Weighted clusters for the spin-1/2 XY model on an eight-coordinated tetragonal net, J = (1, 0.6, 0.2), Δ = 0

Spins 1/2 sit on an infinite eight-coordinated tetragonal net. Its 3D cell has four sites (A1 to A4), and A1(0,0,1) is A1 shifted by (0,0,1) cells. Each cell's 16 bonds form three symmetry classes:
class 1, J₁ = 1: A1–A1(0,0,1), A2–A2(0,0,1), A3–A3(0,0,1), A4–A4(0,0,1) (making chains)
class 2, J₂ = 0.6: A1–A2(−1,0,0), A1–A4(0,1,0), A2–A3(0,1,0), A3–A4(1,0,0) (making squares)
class 3, J₃ = 0.2: A1–A2, A1–A2(0,0,−1), A1–A4, A1–A4(0,0,−1), A2–A3, A2–A3(0,0,−1), A3–A4, A3–A4(0,0,1) (making one-dimensional strands)
H = Σ J (SˣᵢSˣⱼ + SʸᵢSʸⱼ + Δ SᶻᵢSᶻⱼ) counts each bond once, with Δ = 0 and ħ = 1. Bound the ground-state energy per site, e.

Bounds are rounded outwards (lower ones down, upper ones up). Unless stated otherwise, gaps and percentages come from the printed numbers.

Let t₁, t₂, t₃ be the means of ⟨SˣSˣ + SʸSʸ⟩ over each class and z₁, z₂, z₃ those of ⟨SᶻSᶻ⟩ over each class. Then e = t₁ + 0.6 t₂ + 0.4 t₃. One bond splits by its total Sᶻ, with levels −0.5, 0.5, 0 in class 1; −0.3, 0.3, 0 in class 2; −0.1, 0.1, 0 in class 3. Term by term, e ≥ −0.5 − 0.3 − 2 × 0.1 = −1.0000.

Any state bounds e from above. These repeat a unit along the given cell vectors, perhaps with commuting or disjoint gates on top, so that interval arithmetic can evaluate them on the infinite lattice.
optimized unit | repeated by | e ≤
eight unentangled spins | (1,0,0) (0,1,0) (0,0,2) | −0.4 + 10⁻⁶
eight spins with 32 commuting gates exp(−iθSᶻSᶻ), one a bond, in local axes | (1,0,0) (0,1,0) (0,0,2) | −0.4357
one 16-site cluster | (1,0,0) (0,1,2) (0,1,−2) | −0.4336
one 16-site cluster joined by four 4-site gates | (1,0,0) (0,1,2) (0,1,−2) | −0.4412

For Anderson's cluster bound, spread one cell's total couplings, 4 for t₁, 2.4 for t₂, 1.6 for t₃, 0 for z₁, 0 for z₂ and 0 for z₃, over the matching terms in a cluster, to make an operator W. Averaged over its symmetry copies, ⟨W⟩ = 4e in the ground state, so e ≥ λ/4 for its lowest eigenvalue λ. The weights can be tuned, and other terms added with weights that cancel over equivalent places, since neither changes that average. These are six of 50 clusters tried with tuned weights, each the best trade-off of bound and simplicity in its size range, except IV, picked as a weaker contrast:
I, a triangle with three of its 15 neighbours: A1, A2, A2(0,0,−1), A4(0,1,0), A1(0,0,1), A1(0,0,−1)
II, a triangle with four of its 15 neighbours: A1, A2, A2(0,0,−1), A3(0,0,−1), A4(0,1,0), A1(0,0,1), A1(0,0,−1)
III, A1 with its eight neighbours and one further site: A1, A2(−1,0,0), A4(0,1,0), A3(−1,1,0), A1(0,0,1), A1(0,0,−1), A2, A4, A2(0,0,−1), A4(0,0,−1)
IV, a class-3 square with six of its 16 neighbours: A1, A2, A3, A4, A1(0,0,1), A3(0,0,−1), A1(1,0,0), A1(0,−1,0), A3(−1,0,0), A3(0,1,0)
V, A1 with its eight neighbours and three further sites: A1, A2(−1,0,0), A4(0,1,0), A3(−1,1,0), A1(0,0,1), A1(0,0,−1), A1(0,0,2), A1(0,0,−2), A2, A4, A2(0,0,−1), A4(0,0,−1)
VI, A1 with its eight neighbours and four further sites: A1, A2, A4, A2(0,0,−1), A4(0,0,−1), A3(0,0,−1), A2(−1,0,0), A4(0,1,0), A3(−1,1,0), A1(0,0,1), A1(0,0,−1), A1(0,0,2), A1(0,0,−2)

The table has certified lower bounds on e, with the number of free weights in brackets. The gap is from a row's best bound to the best trial state's energy, relative to that energy's magnitude, 0.4412.
cluster | sites | bonds by class | equal weights | tuned weights | added pair terms | added four-site terms | gap | seconds
I | 6 | 3+1+4 | −0.5971 | −0.5357 (4) | none free | −0.5356 (6) | 21% | 0.3
II | 7 | 3+1+6 | −0.5965 | −0.5357 (6) | none free | −0.5356 (9) | 21% | 0.3
III | 10 | 4+4+8 | −0.6013 | −0.4966 (6) | −0.4903 (8) | not run | 11% | 1
IV | 10 | 2+4+8 | −0.7122 | none free | −0.7122 (2) | −0.7122 (3) | 61% | 2
V | 12 | 6+4+8 | −0.5882 | −0.4857 (8) | −0.4786 (14) | not run | 8.5% | 4
VI | 13 | 6+4+12 | −0.5855 | −0.4856 (10) | −0.4775 (20) | not run | 8.2% | 8
On VI, tuned weights close 69% of the gap from −0.5855 and added pair terms 5.6%. The 7 sites of II beat the 10 of IV by 0.1766.

Number the sites of V from 1 to 12. Each row's terms share its weight evenly.
for | terms | equal weight | mean in a ground state of that W | tuned weight
t₁ | 1–5, 1–6 | 4/3 | −0.199 | 3.27
t₁ | 5–7, 6–8 | 4/3 | −0.446 | 0.69
t₁ | 9–11, 10–12 | 4/3 | −0.493 | 0.04
t₂ | 1–2, 1–3 | 1.2 | −0.313 | 2.35
t₂ | 2–4, 3–4 | 1.2 | −0.350 | 0.05
t₃ | 1–9, 1–10, 1–11, 1–12 | 0.8 | −0.0003 | 0.87
t₃ | 5–9, 5–10, 6–11, 6–12 | 0.8 | −0.049 | 0.73
z₁ | 1–5, 1–6 | 0 | −0.036 | 0.07
z₁ | 5–7, 6–8 | 0 | −0.198 | −0.05
z₁ | 9–11, 10–12 | 0 | −0.244 | −0.02
z₂ | 1–2, 1–3 | 0 | −0.088 | −0.17
z₂ | 2–4, 3–4 | 0 | −0.119 | 0.17
z₃ | 1–9, 1–10, 1–11, 1–12 | 0 | −0.0002 | 0.03
z₃ | 5–9, 5–10, 6–11, 6–12 | 0 | −0.004 | −0.03
Equal weights let t₁ be −0.493 on 9–11 but −0.199 on the equivalent 1–5. Tuning gives these two terms the weights 0.020 and 1.6, and both means become −0.306 in a mixture of the tuned W's lowest states. For total Sᶻ = 0, 1, 2, 3, 4, W's lowest levels are −1.9427, −1.9395, −1.9318, −1.9101, −1.7789, and no other sector goes below the least of them. With these rounded weights, interval Cholesky factorization proves W ≥ −1.9428, so e ≥ −0.4857.

That optimum still tells apart operators that the lattice makes equivalent. Added terms equalize the sets (a), (b) and (c) in turn, each the best of up to four tried, using three of the six further free weights.
set | added terms | mean just before its turn | weight
(a) | SˣSˣ + SʸSʸ on 1–4 | 0.222 | −0.67
(a) | SˣSˣ + SʸSʸ on 2–3 | 0.289 | 0.67
(b) | Sᶻ₁Sᶻ₇, Sᶻ₁Sᶻ₈ | −0.001 | 0.4
(b) | Sᶻ₅Sᶻ₆ | −0.025 | −0.4
(c) | Sᶻ₁Sᶻ₄ | −0.012 | −0.3
(c) | Sᶻ₂Sᶻ₃ | 0.001 | 0.3
The 14 earlier weights are now 3.75, 0.21, 0.04, 2.75, −0.35, 0.86, 0.74, −0.42, 0.45, −0.03, −0.29, 0.29, 0.01, −0.01. With this rounding, W ≥ −1.9183, so e ≥ −0.4796, a gain of 0.0061. With unrounded weights, the three steps bring 63%, 23% and 13% of the gain (99% in all, owing to rounding). The table's −0.4786 comes from a separate certificate, with all 14 free weights tuned to seven decimals.

The best lower bound is the table's entry for VI with added pair terms, whose certificate isn't printed. So −0.4775 ≤ e ≤ −0.4412, which is 0.0412 to 0.0775 below the unentangled state's −0.4. Diagonalizing 16 sites with periods (1,1,−1) (1,0,1) (0,1,2) gives an uncertified −0.4542.
uncertified mean | optimum of cluster VI | best trial state | difference × coefficient in e
t₁ | −0.3033 | −0.2879 | 0.0154
t₂ | −0.2834 | −0.2555 | 0.0167
t₃ | −0.0103 | 0.0000 | 0.0041
z₁ | −0.0652 | −0.0548 | 0.0000
z₂ | −0.0442 | −0.0286 | 0.0000
z₃ | −0.0006 | 0.0000 | 0.0000
The last column adds up to 0.0362, which differs from cluster VI's gap of 0.0363 owing to rounding.

Retuning cluster V, without added terms, at other values of Δ gives these bounds, beside some of its uncertified means:
Δ | e ≥ | z₁ | z₂ | z₃
−0.6 | −0.4315 | −0.05 | −0.04 | 0.01
−0.4 | −0.4475 | −0.06 | −0.04 | −0.001
−0.2 | −0.4658 | −0.07 | −0.05 | −0.001
0.2 | −0.5070 | −0.08 | −0.05 | −0.001
0.4 | −0.5298 | −0.09 | −0.05 | −0.001
0.8 | −0.5814 | −0.10 | −0.07 | −0.01
Used as a trial state at another Δ, the original ground state has energy e + (z₁ + 0.6 z₂ + 0.4 z₃)(Δ), which can't be below that row's bound. Since e ≤ −0.4412, Δ = 0.8 gives z₁ + 0.6 z₂ + 0.4 z₃ ≥ (−0.5814 + 0.4412)/0.8 ≥ −0.176 and Δ = −0.6 gives z₁ + 0.6 z₂ + 0.4 z₃ ≤ (−0.4315 + 0.4412)/(−0.6) ≤ −0.016.